A strict-correlation bound on the ground state of two electrons hopping on 9 sites of a square lattice

A finite lattice model has two spin-polarized electrons, at most one per site. The sites are A (0,0), B (1,0), C (1,1), D (2,1), E (3,1), F (4,1), G (1,2), H (2,2), J (3,2):

  A B
    C D E F
    G H J

The softened Coulomb pair energy 120/(r + 2) is rounded to w = 40, 35, 30, 28, 25, 24, 23, 21, 20 at squared distances r² = 1, 2, 4, 5, 8, 9, 10, 13, 17. With n_i counting the particles on site i, the Hamiltonian is Ĥ = T + W, where W is the total repulsion and T hops with amplitude −t = −5 along the bonds AB, BC, CD, CG, DE, DH, EF, EJ, GH, HJ. E₀ is its lowest eigenvalue.

Bounds are rounded outwards (lower ones down, upper ones up). Gaps come from the printed numbers.

The pair energies are
   B  C  D  E  F  G  H  J
A 40 35 28 23 20 28 25 21
B    40 35 28 23 30 28 25
C       40 30 24 40 35 28
D          40 30 35 40 35
E             40 28 35 40
F                23 28 35
G                   40 30
H                      40

Upper bounds. Without hopping, the best configuration (list of occupied sites) is AF, with repulsion 20, so E₀ ≤ 20. A trial vector from diagonalizing 36 states gives E₀ ≤ 7.599, with ⟨n⟩ = A 0.44, B 0.35, C 0.15, D 0.09, E 0.31, F 0.20, G 0.06, H 0.13, J 0.26 (rounding makes them total 1.99). Gaps are relative to the 12.401 that hopping gains.

Lower bounds. For any potential u, Ĥ = (T + Σ u_i n_i) + (W − Σ u_i n_i). The first part describes free fermions, and is at least the sum of its lowest filled levels, which are rounded down here. The second is classical, and is at least its minimum over the 36 configurations.
1. Take u = 0. The filled levels sum to −12.677 − 7.707 = −20.384. The classical minimum is 20, at AF. So E₀ ≥ −0.384 (gap 64%).
2. Take the mean field of the trial occupations, Σ_{j≠i} w_ij ⟨n_j⟩, rounded and shifted: u = (0, 9, 18, 22, 10, 7, 15, 16, 9). The filled levels sum to −2.492 + 0.274 = −2.218. The classical minimum is 35 − 37 = −2, at DG. So E₀ ≥ −4.218 (gap 95%).
3. Maximize over u, which is Kohn–Sham theory with the strictly correlated functional, and round: u = (0, 4, 6, 10, 5, 0, 5, 6, 3). The filled levels sum to −7.125 − 4.515 = −11.640. The classical minimum is 28 − 10 = 18, at AD (tied with AE, AJ, BH, BJ, CF, EG and FG). So E₀ ≥ 6.360 (gap 10%).

Before u is rounded, mixtures of the free ground states and of the classical minima share one density, A 0.36, B 0.32, C 0.21, D 0.12, E 0.28, F 0.21, G 0.11, H 0.16, J 0.22 (uncertified; rounding makes them total 1.99). The determinant of the filled levels is itself a trial state, with energy at most 8.2. The gap of 1.239 has two sources: the trial vector lies 0.319 above step 3's sum of levels and 0.920 above its classical minimum. Eight of the vector's likeliest configurations are
configuration | repulsion W | Σu | W − Σu above its minimum | probability
AE | 23 | 5 | 0 | 0.133
AJ | 21 | 3 | 0 | 0.120
BE | 28 | 9 | 1 | 0.103
BJ | 25 | 7 | 0 | 0.097
BF | 23 | 4 | 1 | 0.064
AH | 25 | 6 | 1 | 0.064
AF | 20 | 0 | 2 | 0.062
BH | 28 | 10 | 0 | 0.050

Changing the hopping, with u optimized anew and each gap relative to that hopping's gain:
t | E₀ ≥, with u = 0 | E₀ ≥, best u | E₀ ≤ | gap
1 | 15.9 | 19.2605 | 19.2894 | 4.1%
2 | 11.8 | 16.860 | 17.210 | 13%
5 | −0.4 | 6.360 | 7.599 | 10%
8 | −12.7 | −5.26 | −3.68 | 6.7%
20 | −61.6 | −53.54 | −51.59 | 2.7%
80 | −306.2 | −297.75 | −295.68 | 0.66%